Bottom of the lowest band, from local energies, in a body-centred orthorhombic lattice with space group Imma

A particle in the infinite continuum has H = −∇² + V, where

V = 0.8 C₁ + C₂
C₁ = cos x cos z
C₂ = sin y sin z

The coordinates are the phases bᵢ·r of the conventional cell's reciprocal basis, so ∇² = ∂x² + 1.5∂y² + 2∂z², with energies in units of ħ²b₁²/2m. Reciprocal vectors G = (h, j, l) have integer entries with h + j + l even, and |G|² = h² + 1.5j² + 2l². Bound the least energy E₀, which is measured from V's mean.

Bounds are rounded outwards (lower ones down, upper ones up). Percentages come from the printed numbers.

Term by term V ≥ −(0.8×1 + 1×1) = −1.8, and subdividing the cell proves V ≥ v = −1.29. To improve on E₀ ≥ −1.29, write H = (∇ + ∇S)†·(∇ + ∇S) + ε, with S real and periodic. Here ε = V + ∇²S − |∇S|² is the local energy of exp(−S). The first term is nonnegative and annihilates exp(−S), so min ε ≤ E₀ ≤ max ε (Barta).

Build S from C₁ and C₂. Each symmetrized wave C below has −∇²C = tC, so its coefficient in ∇Cᵢ·∇Cⱼ is that in CᵢCⱼ times (tᵢ + tⱼ − t)/2.

wave | t | size at most
C₁ | 3 | 1
C₂ | 3.5 | 1
C₃ = cos 2x | 4 | 1
C₄ = cos 2y | 6 | 1
C₅ = cos 2z | 8 | 1
C₆ = cos x sin y sin 2z | 10.5 | 1
C₇ = cos 2x cos 2z | 12 | 1
C₈ = cos 2y cos 2z | 14 | 1

C₁² = 1/4 + (1/4) C₃ + (1/4) C₅ + (1/4) C₇, so |∇C₁|² = 3/4 + (1/4) C₃ − (1/4) C₅ − (3/4) C₇
C₁C₂ = (1/2) C₆, so ∇C₁·∇C₂ = −C₆
C₂² = 1/4 − (1/4) C₄ − (1/4) C₅ + (1/4) C₈, so |∇C₂|² = 7/8 − (1/8) C₄ + (1/8) C₅ − (7/8) C₈

For S = s₁C₁ + s₂C₂, ε has mean −0.75 s₁² − 0.875 s₂², and its terms include C₁ times 0.8 − 3 s₁ and C₂ times 1 − 3.5 s₂.

The coefficients 4/15 and 2/7 would make ∇²S cancel V. Tuned for a term-by-term estimate, S = 0.26 C₁ + 0.28 C₂ gives
ε = −0.1193 + 0.02 C₁ + 0.02 C₂ − 0.0169 C₃ + 0.0098 C₄ + 0.0071 C₅ + 0.1456 C₆ + 0.0507 C₇ + 0.0686 C₈.
The waves add up to at most 0.3387 in size, so E₀ ≥ −0.458.

Tuned for the true minimum, S = 0.23 C₁ + 0.25 C₂ gives
ε = −0.0943625 + 0.11 C₁ + 0.125 C₂ − 0.013225 C₃ + 0.0078125 C₄ + 0.0054125 C₅ + 0.115 C₆ + 0.039675 C₇ + 0.0546875 C₈.
At (0, π/2, π), ε ≈ −0.235, and subdivision proves −0.265 ≤ ε ≤ 0.17 everywhere.

Since min ε is concave in S, it can be maximized numerically, and then proved by subdivision. The listed waves join S in order of their terms' sizes in the last ε above. The shortfall is measured from the upper end of −0.121842 ≤ E₀ ≤ −0.121841, which Ritz's method and a Schur complement give in 720 fully symmetric functions (the ground state is positive, so it has that symmetry).

waves in S | rounded coefficients of C₁, C₂ | E₀ ≥ | relative shortfall | time
C₁ and C₂ | 0.23, 0.25 | −0.261 | 114% | 32 ms
+ C₆, C₈ | 0.25, 0.27 | −0.193 | 58% | 83 ms
+ C₃, C₄, C₅, C₇ | 0.26, 0.28 | −0.137 | 12% | 0.7 s
+ 8 more from the previous row's ε | 0.26, 0.28 | −0.1236 | 1.4% | 0.6 s
+ 16 more from the previous row's ε | 0.26, 0.28 | −0.12210 | 0.21% | 1.0 s

Add one wave to C₁ and C₂ and optimize again. C₃ with a rounded coefficient of −0.0062 gives E₀ ≥ −0.238 (removing 17% of the shortfall), C₄ with 0.0024 gives −0.248 (9.3%) and C₆ with 0.0074 gives −0.229 (23%). C₅, C₇ and C₈ each remove little or nothing.

Second-order perturbation theory gives −0.8²×(1/4)/3 − 1²×(1/4)/3.5 ≈ −0.1248, which is provably too low, by about 2.4% of |E₀|.